Bounds on the charge gap of an acyclic C₁₁H₁₃ radical in the Pariser–Parr–Pople model

The molecule is C₁₁H₁₃, with the SMILES [CH2]C(=C)C=CC(=C)C=CC=C. Its 11 carbons, numbered in that order, have one π orbital each, and the 10 bonds are 1–2–3, 4–5–6–7, 8–9–10–11, 2–4 and 6–8. The Hamiltonian is H = −t Σ hᵢⱼ + U Σ nᵢ↑nᵢ↓ + Σ Vᵢⱼ(nᵢ − 1)(nⱼ − 1), where hᵢⱼ = Σσ (c†ᵢσ cⱼσ + h.c.) hops along a bond. Here t = 2.4 eV and U = 8 eV. The geometry is idealized as flat, with bonds of 1.4 Å and 120° angles; 1–2–4–5, 2–4–5–6, 4–5–6–8, 5–6–8–9, 6–8–9–10 and 8–9–10–11 are trans. The last sum has each pair of atoms once. At r Å apart, Vᵢⱼ is the screened form U/(2√(1 + 0.6117r²)) rounded to 0.01 eV, which at the shortest distances gives 2.70 eV at 1.40 Å, 1.87 eV at 2.42 Å and 1.66 eV at 2.80 Å.

E(N) is the lowest energy of this finite lattice model with N π electrons and any spin. We bound Δ = E(12) + E(10) − 2E(11), the model's ionization energy less its electron affinity.

Bounds are rounded outwards (lower ones down, upper ones up). Differences and percentages come from the printed numbers.

The Hückel levels are ±4.948, ±4.234, ±3.394, ±1.665, ±0.951 and 0 eV, so 11 free electrons leave an open shell, with one in the orbital at 0 eV. Atom by atom, the frontier orbital is (0.71, 0, −0.71, 0, 0, 0, 0, 0, 0, 0, 0) at 0 eV. The interaction alone is least for occupations such as 11111111110, 11111111111 and 21111111111, with 10, 11 and 12 electrons. The graph is bipartite, so particle–hole symmetry gives E(12) = E(10) + 8 eV.

energy | N = 10 | N = 11 | N = 12 | second difference
free electrons | −30.384 | −30.384 | −30.384 | 0.000
least interaction energy | 0 | 0 | 8 | 8
best determinant found (upper bounds) | −18.845 | −17.062 | −10.845 | 4.434
Lanczos vector (upper bounds) | −20.583 | −19.004 | −12.583 | 4.842

The Lanczos vectors have spins 1, 1/2 and 1. To prove Δ > 0, lower bounds on E(10) and E(12) must add up to more than 2×(−19.004) = −38.008 eV. For each N we minimize ⟨H⟩ over moments for which ⟨A†B⟩ is a positive semidefinite matrix and ⟨A†(Σnᵢ − N)⟩ = 0, and verify the dual solution in interval arithmetic. For N = 11 every multiplet has a member with total Sᶻ = ½, so that is fixed too. Rung 0 draws A and B from 1, cᵢσ, nᵢ, nᵢ↑nᵢ↓, cᵢ↑cᵢ↓ and the spins Sᵢ, and each later rung adds a family, all together with adjoints, spin-rotated images and i ↔ j.

rung | added | most moments | seconds | E(10) ≥ | E(11) ≥ | E(12) ≥ | Δ ≥ | Δ ≤
0 | – | 462 | 0.7 | −30.514 | −30.384 | −22.514 | −15.020 | 27.602
1 | nᵢ↓cᵢ↑ on the 11 atoms | 627 | 0.9 | −23.778 | −21.132 | −15.778 | −1.548 | 9.098
2 | c†ᵢσ cⱼσ′ and cᵢσ cⱼσ′ on the 10 bonds | 1427 | 6.4 | −22.475 | −20.050 | −14.475 | 1.058 | 6.934
3 | Sᶻᵢcⱼ↑ + S⁻ᵢcⱼ↓ on the 10 bonds | 1923 | 12 | −21.819 | −19.472 | −13.819 | 2.370 | 5.778
4 | nᵢcⱼ↑ on the 10 bonds | 2702 | 29 | −21.713 | −19.391 | −13.713 | 2.582 | 5.616
5 | c†ⱼ↓cᵢ↑cᵢ↓ on the 10 bonds | 3753 | 72 | −21.499 | −19.311 | −13.499 | 3.010 | 5.456

Rung 2 is the first to prove Δ > 0. By the last, 11 electrons are favoured over both 10 and 12 for every chemical potential between −19.004 + 21.499 = 2.495 and −13.499 + 19.004 = 5.505 eV. The last brackets on the three energies are 0.916, 0.307 and 0.916 eV wide, which makes that on Δ 2.446 eV wide, or 51% of the trial states' |Δ|.

Rung 4 gives these bounds when it is told less about the sector.

rung 4 with | E(10) ≥ | E(11) ≥ | E(12) ≥ | Δ ≥ | Δ ≤
no condition on Sᶻ | −21.713 | −19.449 | −13.713 | 2.582 | 5.732
only ⟨Σnᵢ⟩ = N | −21.713 | −19.449 | −13.713 | 2.582 | 5.732

These are some of the last rung's uncertified moments, with the trial states' in brackets.

moment | N = 10 | N = 11 | N = 12
⟨n₁⟩ | 0.857 (0.948) | 1.000 (1.000) | 1.143 (1.052)
⟨n₂⟩ | 0.925 (0.973) | 1.000 (1.000) | 1.075 (1.027)
⟨n₃⟩ | 0.863 (0.953) | 1.000 (1.000) | 1.137 (1.047)
⟨n₄⟩ | 0.930 (0.865) | 1.000 (1.000) | 1.070 (1.135)
⟨n₅⟩ | 0.930 (0.933) | 1.000 (1.000) | 1.071 (1.067)
⟨n₆⟩ | 0.925 (0.874) | 1.000 (1.000) | 1.075 (1.126)
⟨n₇⟩ | 0.888 (0.817) | 1.000 (1.000) | 1.112 (1.183)
Σ⟨nᵢ↑nᵢ↓⟩ | 1.176 (1.259) | 1.505 (1.564) | 2.176 (2.259)

For the plain Hubbard model on the same graph, in units of t, rung 3 gives:

model | E(10) | E(11) | E(12) | Δ ≥ | trial Δ | Δ ≤
Hubbard, U = 1t | [−10.604, −10.526] | [−10.331, −10.276] | [−9.604, −9.526] | 0.344 | 0.500 | 0.610
Hubbard, U = 2t | [−9.189, −8.856] | [−8.511, −8.361] | [−7.189, −6.856] | 0.344 | 1.010 | 1.310
Hubbard, U = 4t | [−7.359, −6.766] | [−6.012, −5.737] | [−3.359, −2.766] | 0.756 | 1.942 | 2.492